Frustration among twelve commuting Pauli strings on five qubits

Each site has a spin ½ with Pauli matrices X, Y, Z, and a string is a product of these. Using the relations among its commuting terms, find the lowest eigenvalue E₀ of
  (a) H = −4Y₁X₅ + 2X₃X₄ + 2Y₁Y₂X₃ + 5Z₁Z₂Z₅ − 3X₁Z₂Y₅ − 4Z₂Y₃Z₄ − 2Z₂Z₃Y₄ − 5Y₂X₃X₅ + 5X₁X₂X₃Z₅ + 5X₁X₂X₄Z₅ − 4Z₁X₂X₄Y₅ + 5Z₁Y₃Z₄Z₅
  (b) H = −Z₁X₅ − 2Y₃Y₄ + Z₁Y₂Y₃ + 2Z₁Y₂Y₄ − 2Y₁X₂Y₅ + 2X₁X₂Z₅ + 3X₂X₃X₄ − 2Y₂Y₃X₅ − Y₂Y₄X₅ − 3X₁Z₃Z₄Z₅ − 2Y₁Z₃Z₄Y₅ + 3Z₂Z₃X₄X₅
  (c) H = −3X₁X₅ − 2Y₃Y₄ − 2X₁Y₂Y₃ − Y₁Z₂Y₅ − 2Z₂X₃X₄ + 3Z₂Z₃Z₄ + 3Y₂Y₃X₅ + 2Y₂Y₄X₅ + 3X₁X₂Z₃X₄ − Y₁X₂Y₃Z₅ + 3Y₁X₃X₄Y₅ + 2X₂Z₃X₄X₅
  (d) H = −X₁X₅ − 2Y₃Y₄ − 2X₁Y₂Y₃ − X₁Y₂Y₄ + 2Z₁X₂Z₅ − 2Y₁X₂Y₅ − 2X₂X₃Z₄ − Y₂Y₄X₅ − 2Y₁Z₂Y₃Z₅ + Y₁Z₂Y₄Z₅ − 2Y₁X₃Z₄Y₅ + Z₂X₃X₄X₅

(a) Give each string the sign that H favours: g₁ = Y₁X₅, g₂ = −X₃X₄, g₃ = −Y₁Y₂X₃, g₄ = −Z₁Z₂Z₅, g₅ = X₁Z₂Y₅, g₆ = Z₂Y₃Z₄, g₇ = Z₂Z₃Y₄, g₈ = Y₂X₃X₅, g₉ = −X₁X₂X₃Z₅, g₁₀ = −X₁X₂X₄Z₅, g₁₁ = Z₁X₂X₄Y₅, g₁₂ = −Z₁Y₃Z₄Z₅. With the projectors uₖ = (1 − gₖ)/2,
  H = −46 + 8u₁ + 4u₂ + 4u₃ + 10u₄ + 6u₅ + 8u₆ + 4u₇ + 10u₈ + 10u₉ + 10u₁₀ + 8u₁₁ + 10u₁₂.

Where a product is −1, at least one factor is −1. Among the frustrated products are
  g₁g₄g₅ = (−X₁Z₂Y₅)(X₁Z₂Y₅) = −1, so u₁ + u₄ + u₅ ≥ 1
  g₂g₉g₁₀ = (X₁X₂X₄Z₅)(−X₁X₂X₄Z₅) = −1, so u₂ + u₉ + u₁₀ ≥ 1
  g₁g₄g₈g₉ = (−X₁Z₂Y₅)(Y₂X₃X₅)(−X₁X₂X₃Z₅) = (X₁X₂X₃Z₅)(−X₁X₂X₃Z₅) = −1, so u₁ + u₄ + u₈ + u₉ ≥ 1
  g₃g₈g₁₀g₁₁ = (−Y₁X₅)(−X₁X₂X₄Z₅)(Z₁X₂X₄Y₅) = (−Z₁X₂X₄Y₅)(Z₁X₂X₄Y₅) = −1, so u₃ + u₈ + u₁₀ + u₁₁ ≥ 1
  g₇g₈g₁₁g₁₂ = (X₂Y₃Y₄X₅)(Z₁X₂X₄Y₅)(−Z₁Y₃Z₄Z₅) = (Z₁Y₃Z₄Z₅)(−Z₁Y₃Z₄Z₅) = −1, so u₇ + u₈ + u₁₁ + u₁₂ ≥ 1
With weights 6, 4, 2, 4 and 4 they add up to 8u₁ + 4u₂ + 4u₃ + 8u₄ + 6u₅ + 4u₇ + 10u₈ + 6u₉ + 8u₁₀ + 8u₁₁ + 4u₁₂ ≥ 20. No coefficient exceeds H's, so E₀ ≥ −46 + 20 = −26.

The strings g₁, g₂, g₃, g₄ and g₆ are independent, so some state has g₁ = g₃ = g₄ = g₆ = 1, g₂ = −1. In it
  g₅ = −g₁g₄ = −1
  g₇ = −g₂g₆ = 1
  g₈ = −g₁g₃ = −1
  g₉ = g₃g₄ = 1
  g₁₀ = −g₂g₃g₄ = 1
  g₁₁ = −g₁g₂g₃g₄ = 1
  g₁₂ = g₄g₆ = 1
It pays for g₂, g₅ and g₈, and has energy −46 + 4 + 6 + 10 = −26. The bounds meet, so E₀ = −26.

(b) Let g₁ = Z₁X₅, g₂ = Y₃Y₄, g₃ = −Z₁Y₂Y₃, g₄ = −Z₁Y₂Y₄, g₅ = Y₁X₂Y₅, g₆ = −X₁X₂Z₅, g₇ = −X₂X₃X₄, g₈ = Y₂Y₃X₅, g₉ = Y₂Y₄X₅, g₁₀ = X₁Z₃Z₄Z₅, g₁₁ = Y₁Z₃Z₄Y₅, g₁₂ = −Z₂Z₃X₄X₅. Then
  H = −24 + 2u₁ + 4u₂ + 2u₃ + 4u₄ + 4u₅ + 4u₆ + 6u₇ + 4u₈ + 2u₉ + 6u₁₀ + 4u₁₁ + 6u₁₂.

Among the frustrated products are
  g₁g₄g₉ = (−Y₂Y₄X₅)(Y₂Y₄X₅) = −1, so u₁ + u₄ + u₉ ≥ 1
  g₇g₈g₁₂ = (Z₂Z₃X₄X₅)(−Z₂Z₃X₄X₅) = −1, so u₇ + u₈ + u₁₂ ≥ 1
  g₅g₆g₁₀g₁₁ = (−Z₁X₅)(X₁Z₃Z₄Z₅)(Y₁Z₃Z₄Y₅) = (−Y₁Z₃Z₄Y₅)(Y₁Z₃Z₄Y₅) = −1, so u₅ + u₆ + u₁₀ + u₁₁ ≥ 1
With weights 2, 4 and 4 they add up to 2u₁ + 2u₄ + 4u₅ + 4u₆ + 4u₇ + 4u₈ + 2u₉ + 4u₁₀ + 4u₁₁ + 4u₁₂ ≥ 10, so E₀ ≥ −24 + 10 = −14.

The strings g₁, g₂, g₃, g₅ and g₇ are independent, so some state has g₁ = g₂ = g₃ = g₅ = g₇ = 1. In it
  g₄ = g₂g₃ = 1
  g₆ = −g₁g₅ = −1
  g₈ = −g₁g₃ = −1
  g₉ = −g₁g₂g₃ = −1
  g₁₀ = g₁g₂g₅g₇ = 1
  g₁₁ = g₂g₅g₇ = 1
  g₁₂ = g₁g₃g₇ = 1
It pays for g₆, g₈ and g₉, and has energy −24 + 4 + 4 + 2 = −14. The bounds meet, so E₀ = −14.

(c) Let g₁ = X₁X₅, g₂ = Y₃Y₄, g₃ = X₁Y₂Y₃, g₄ = Y₁Z₂Y₅, g₅ = Z₂X₃X₄, g₆ = −Z₂Z₃Z₄, g₇ = −Y₂Y₃X₅, g₈ = −Y₂Y₄X₅, g₉ = −X₁X₂Z₃X₄, g₁₀ = Y₁X₂Y₃Z₅, g₁₁ = −Y₁X₃X₄Y₅, g₁₂ = −X₂Z₃X₄X₅. Then
  H = −27 + 6u₁ + 4u₂ + 4u₃ + 2u₄ + 4u₅ + 6u₆ + 6u₇ + 4u₈ + 6u₉ + 2u₁₀ + 6u₁₁ + 4u₁₂.

Among the frustrated products are
  g₁g₃g₇ = (Y₂Y₃X₅)(−Y₂Y₃X₅) = −1, so u₁ + u₃ + u₇ ≥ 1
  g₄g₅g₁₁ = (Y₁X₃X₄Y₅)(−Y₁X₃X₄Y₅) = −1, so u₄ + u₅ + u₁₁ ≥ 1
  g₁₀g₁₁g₁₂ = (X₂Z₃X₄X₅)(−X₂Z₃X₄X₅) = −1, so u₁₀ + u₁₁ + u₁₂ ≥ 1
With weights 4, 2 and 2 they add up to 4u₁ + 4u₃ + 2u₄ + 2u₅ + 4u₇ + 2u₁₀ + 4u₁₁ + 2u₁₂ ≥ 8, so E₀ ≥ −27 + 8 = −19.

The strings g₁, g₂, g₃, g₄ and g₅ are independent, so some state has g₁ = g₂ = g₅ = 1, g₃ = g₄ = −1. In it
  g₆ = g₂g₅ = 1
  g₇ = −g₁g₃ = 1
  g₈ = −g₁g₂g₃ = 1
  g₉ = −g₃g₅ = 1
  g₁₀ = −g₁g₃g₄ = −1
  g₁₁ = −g₄g₅ = 1
  g₁₂ = −g₁g₃g₅ = 1
It pays for g₃, g₄ and g₁₀, and has energy −27 + 4 + 2 + 2 = −19. The bounds meet, so E₀ = −19.

(d) Let g₁ = X₁X₅, g₂ = Y₃Y₄, g₃ = X₁Y₂Y₃, g₄ = X₁Y₂Y₄, g₅ = −Z₁X₂Z₅, g₆ = Y₁X₂Y₅, g₇ = X₂X₃Z₄, g₈ = Y₂Y₄X₅, g₉ = Y₁Z₂Y₃Z₅, g₁₀ = −Y₁Z₂Y₄Z₅, g₁₁ = Y₁X₃Z₄Y₅, g₁₂ = −Z₂X₃X₄X₅. Then
  H = −19 + 2u₁ + 4u₂ + 4u₃ + 2u₄ + 4u₅ + 4u₆ + 4u₇ + 2u₈ + 4u₉ + 2u₁₀ + 4u₁₁ + 2u₁₂.

Among the frustrated products are
  g₂g₉g₁₀ = (Y₁Z₂Y₄Z₅)(−Y₁Z₂Y₄Z₅) = −1, so u₂ + u₉ + u₁₀ ≥ 1
  g₇g₈g₁₂ = (Z₂X₃X₄X₅)(−Z₂X₃X₄X₅) = −1, so u₇ + u₈ + u₁₂ ≥ 1
With weights 2 and 2 they add up to 2u₂ + 2u₇ + 2u₈ + 2u₉ + 2u₁₀ + 2u₁₂ ≥ 4, so E₀ ≥ −19 + 4 = −15.

The strings g₁, g₂, g₃, g₅ and g₇ are independent, so some state has g₁ = g₂ = g₃ = g₅ = g₇ = 1. In it
  g₄ = g₂g₃ = 1
  g₆ = g₁g₅ = 1
  g₈ = g₁g₂g₃ = 1
  g₉ = g₃g₅ = 1
  g₁₀ = −g₂g₃g₅ = −1
  g₁₁ = g₁g₅g₇ = 1
  g₁₂ = −g₁g₂g₃g₇ = −1
It pays for g₁₀ and g₁₂, and has energy −19 + 2 + 2 = −15. The bounds meet, so E₀ = −15.